The best order of 6 unequal ions in a linear harmonic trap

6 classical particles move on the x axis: 3 of kind A (charge q = 1, trap energy 0.5x²), 1 of kind B (charge q = 4, trap energy 0.5x²), 1 of kind C (charge q = 6, trap energy 0.5x²) and 1 of kind D (charge q = 9, trap energy 0.5x²). A pair at distance r adds qq′/r. Find the order in the ground state, and enclose its energy E₀.

Bounds, including the cost of other orders, are rounded outwards (lower ones down, upper ones up), and the closest rival's energy down and its slack up. Percentages come from the printed bounds.

Clusters first. Write each trap energy as kx²/2. The k total 6, so Lagrange's identity bounds the trap energy below by Σ_pairs kk′r²/12, and each pair can be minimized alone.
pair | number | energy | best r | minimum
AA | 3 | (1/12)r² + 1/r | 1.817 | 0.8255
AB | 3 | (1/12)r² + 4/r | 2.884 | 2.0801
AC | 3 | (1/12)r² + 6/r | 3.302 | 2.7257
AD | 3 | (1/12)r² + 9/r | 3.78 | 3.5717
BC | 1 | (1/12)r² + 24/r | 5.241 | 6.8683
BD | 1 | (1/12)r² + 36/r | 6 | 9.0000
CD | 1 | (1/12)r² + 54/r | 6.868 | 11.7933
So E₀ ≥ 55.27. The sum of a triple's three such pair energies has the minimum (certified as below) AAA 2.763 (×1), AAB 5.277 (×3), AAC 6.569 (×3), AAD 8.261 (×3), BAC 11.751 (×3), BAD 14.689 (×3), CAD 18.094 (×3), CBD 29.341 (×1). Each pair lies in 4 triples, and dividing the total by 4 gives E₀ ≥ 56.50. The 15 clusters of 4, divided by 6, give 58.18. The 6 clusters of 5, divided by 4, give 60.22.

In a fixed order each pair energy is convex in x′ − x, so it lies above its tangent at trial positions, a constant force qq′/r². The particles then decouple. With G the net force on one from the others, minimizing kx²/2 − Gx gives E ≥ E_trial − Σ (kx − G)²/(2k) for that whole order. Take CBAAAD at −4.4, −1.6, −0.2, 0.6, 1.4, 4.2. For each later particle, a row gives the distance, the pair energy and the force on that particle.
C₁ | 2.8, 8.5714, 3.061 | 4.2, 1.4286, 0.34 | 5, 1.2, 0.24 | 5.8, 1.0345, 0.178 | 8.6, 6.2791, 0.73
B₂ | 1.4, 2.8571, 2.041 | 2.2, 1.8182, 0.826 | 3, 1.3333, 0.444 | 5.8, 6.2069, 1.07
A₃ | 0.8, 1.25, 1.563 | 1.6, 0.625, 0.391 | 4.4, 2.0455, 0.465
A₄ | 0.8, 1.25, 1.563 | 3.6, 2.5, 0.694
A₅ | 2.8, 3.2143, 1.148
particle | G | kx | slack
C₁ | −4.549 | −4.4 | 0.0111
B₂ | −1.32 | −1.6 | 0.0392
A₃ | −0.038 | −0.2 | 0.0131
A₄ | 0.372 | 0.6 | 0.0260
A₅ | 1.428 | 1.4 | 0.000392
D₆ | 4.107 | 4.2 | 0.00432
The rows' pair energies sum to 18.5136 + 12.2155 + 3.9205 + 3.75 + 3.2143, and the trap adds 20.9600. The minimum for CBAAAD is therefore in [62.479, 62.574].

trial for CBAAAD | lower | upper | gap/E₀
equal spacing 1.7 from −4.25, matched to the equilibrium | 4 | 71 | 107%
equilibrium rounded to 0.1 | 62.479 | 62.574 | 0.15%
equilibrium rounded to 0.01 | 62.5605 | 62.5627 | 0.0035%
equilibrium rounded to 0.001 | 62.5624344 | 62.5624380 | 5.8×10⁻⁶%
Measured from the final upper bound, the cluster bounds leave 12%, 9.7%, 7.0% and 3.7%.

The closest rival, CAAABD, taken at −3.82, −1.54, −0.75, 0, 1.36, 4.76, has the unbalanced forces −0.01, −0.032, 0.016, 0.051, −0.043, 0.008, so it can't go below its energy less its slack, 63.106 − 0.003 = 63.103. Certifying all 60 orders (up to reflection) at their equilibria, in interval arithmetic, took 0.2 s. The table has the lowest 14 and the highest two.
rank | order | spacings | E, at least
1 | CBAAAD | 2.86, 1.39, 0.76, 0.81, 2.77 | 62.5624375
2 | CAAABD | 2.28, 0.80, 0.75, 1.35, 3.40 | 63.105
3 | CABAAD | 2.32, 1.27, 1.27, 0.82, 2.80 | 63.81
4 | CAABAD | 2.29, 0.80, 1.24, 1.30, 2.84 | 63.99
5 | BCAAAD | 2.63, 1.66, 0.77, 0.81, 2.80 | 65.15
6 | BAAACD | 1.85, 0.78, 0.75, 1.56, 3.74 | 66.77
7 | BACAAD | 1.90, 1.44, 1.51, 0.83, 2.85 | 67.36
8 | BAACAD | 1.86, 0.79, 1.43, 1.53, 2.92 | 67.88
9 | BDAAAC | 2.96, 1.94, 0.77, 0.80, 2.33 | 69.00
10 | ACAABD | 1.36, 1.72, 0.79, 1.38, 3.40 | 69.58
11 | BAAADC | 1.87, 0.78, 0.76, 1.87, 3.53 | 70.14
12 | ACABAD | 1.33, 1.76, 1.31, 1.28, 2.85 | 70.82
13 | ACBAAD | 1.31, 2.34, 1.24, 0.81, 2.82 | 71.11
14 | ABAACD | 1.18, 1.42, 0.77, 1.59, 3.72 | 71.12
59 | AADCBA | 0.76, 1.42, 2.90, 2.14, 1.07 | 89.69
60 | AACDBA | 0.75, 1.20, 2.84, 2.46, 1.06 | 90.57
The first equilibrium's energy is at most 62.5624376. So 62.5624375 ≤ E₀ ≤ 62.5624376, and the ground state is CBAAAD. Any inequivalent order costs at least 0.54 more, about 0.86% of E₀.